A one-dimensional complex A₃B with contact forces

The real line holds three bosons A of mass 4 and charge −1 and one particle B of mass 9 and charge 2. H = Σpᵢ²/2mᵢ + Σgᵢⱼδ(xᵢ − xⱼ) over six pairs (ħ = 1), with the charges' products g(AA) = 1 and g(AB) = −2. Is A₃B stable, and where is the bottom E of its spectrum?

Decimal bounds, including those on the margin of stability, are rounded outwards (lower ones down, upper ones up). Percentages come from the printed bounds.

A pair of reduced mass μ has the cusp exp(−κ|x|), with κ = −μg: κ(AA) = −1 × 2 = −2 and κ(AB) = 2 × 36/13 = 72/13. So AB is bound at −½ × 72/13 × 2 = −72/13.

Hall–Post: the internal kinetic energy is the sum of the pairs' relative ones with weights (mᵢ + mⱼ)/21, and each weight divides that pair's energy. Dropping the AA repulsion leaves E ≥ −3 × (72/13)/(13/21) = −4536/169 ≥ −26.8403.

Barta: E is at least the least Hψ/ψ of any positive ψ. The product ψ of the six cusps cancels every δ, and decays in each gap at the rate a = Σκ of the pairs spanning it. With vᵢ = −∂ᵢ ln ψ/mᵢ, the two orderings up to reflection have
ordering | a | v | Hψ/ψ = −Σ½mv² | probability
AAAB | 20/13, 92/13, 216/13 | −5/13, −18/13, −31/13, 24/13 | −50/169 − 648/169 − 1922/169 − 2592/169 = −5212/169 | 5/59
AABA | 20/13, 92/13, 20/13 | −5/13, −18/13, 8/13, 5/13 | −50/169 − 648/169 − 288/169 − 50/169 = −1036/169 | 54/59
The least value, in AAAB, proves E ≥ −5212/169 ≥ −30.8403. The probabilities go as 1/Πa, and averaging gives E ≤ −6308/767 ≤ −8.2242.

The v need not be a gradient. Squaring ∂ᵢ + mᵢvᵢ proves E ≥ −max Σ½mv² whenever the separation speeds of two neighbours, before and after their exchange, add up to at least −2g: −2 for AA and 4 for AB. The optimum rounds to this, with v reversed and negated in mirror images.
ordering | v | Σ½mv²
AAAB | 0, −0.7, −1.7, 1.06 | 11.8162
AABA | −0.66, −1.66, 0.34, 1.58 | 11.8954
In AABA, for instance, AA has 2 × (−1) = −2, AB has 2 + 2 = 4 with ABAA and BA has 1.24 + 2.76 = 4 with AAAB. Hence E ≥ −11.8954.

For an upper bound, let the rate in a gap depend freely on the two groups that it separates: a = 3.4 for A–A₂B, 13.9 for B–A₃ and 8.4 for A₂–AB.
ordering | probability | v | Σ½mv² | contacts Σga
AAAB | 0.1965 | −0.85, −1.25, −1.375, 139/90 | 19.09 | 3.4 + 8.4 − 27.8 = −16
AABA | 0.8035 | −0.85, −1.25, 5/9, 0.85 | 7.404 | 3.4 − 16.8 − 6.8 = −20.2
The unrounded entries give E ≤ −9.6749, and sums of 3, 8 and 24 such functions, with identical particles told apart and then symmetrized, give −10.1019, −10.2334 and −10.2811 (0.99 s).

Against E ≤ −10.2811, relative gaps are 161% for Hall–Post, 200% for Barta and 15% for the unrounded v, whose bound is −11.8639 (7 ms). Dropping the AA repulsion lowers that to −17.359. Uncertified, the optimum's multipliers (and the trial state) give probability 0.604 (0.738) to AABA and 0.396 (0.262) to AAAB, while ⟨δ⟩ is 0.90 (1.52) for AA and 4.41 (4.19) for AB.

The same bound on the fragments gives thresholds of at least −9.2774 for A + A₂B, −72/13 for A₂ + AB and 0 for B + A₃. So A₃B is stable, by at least 1.0037, or about 9.8% of |E|.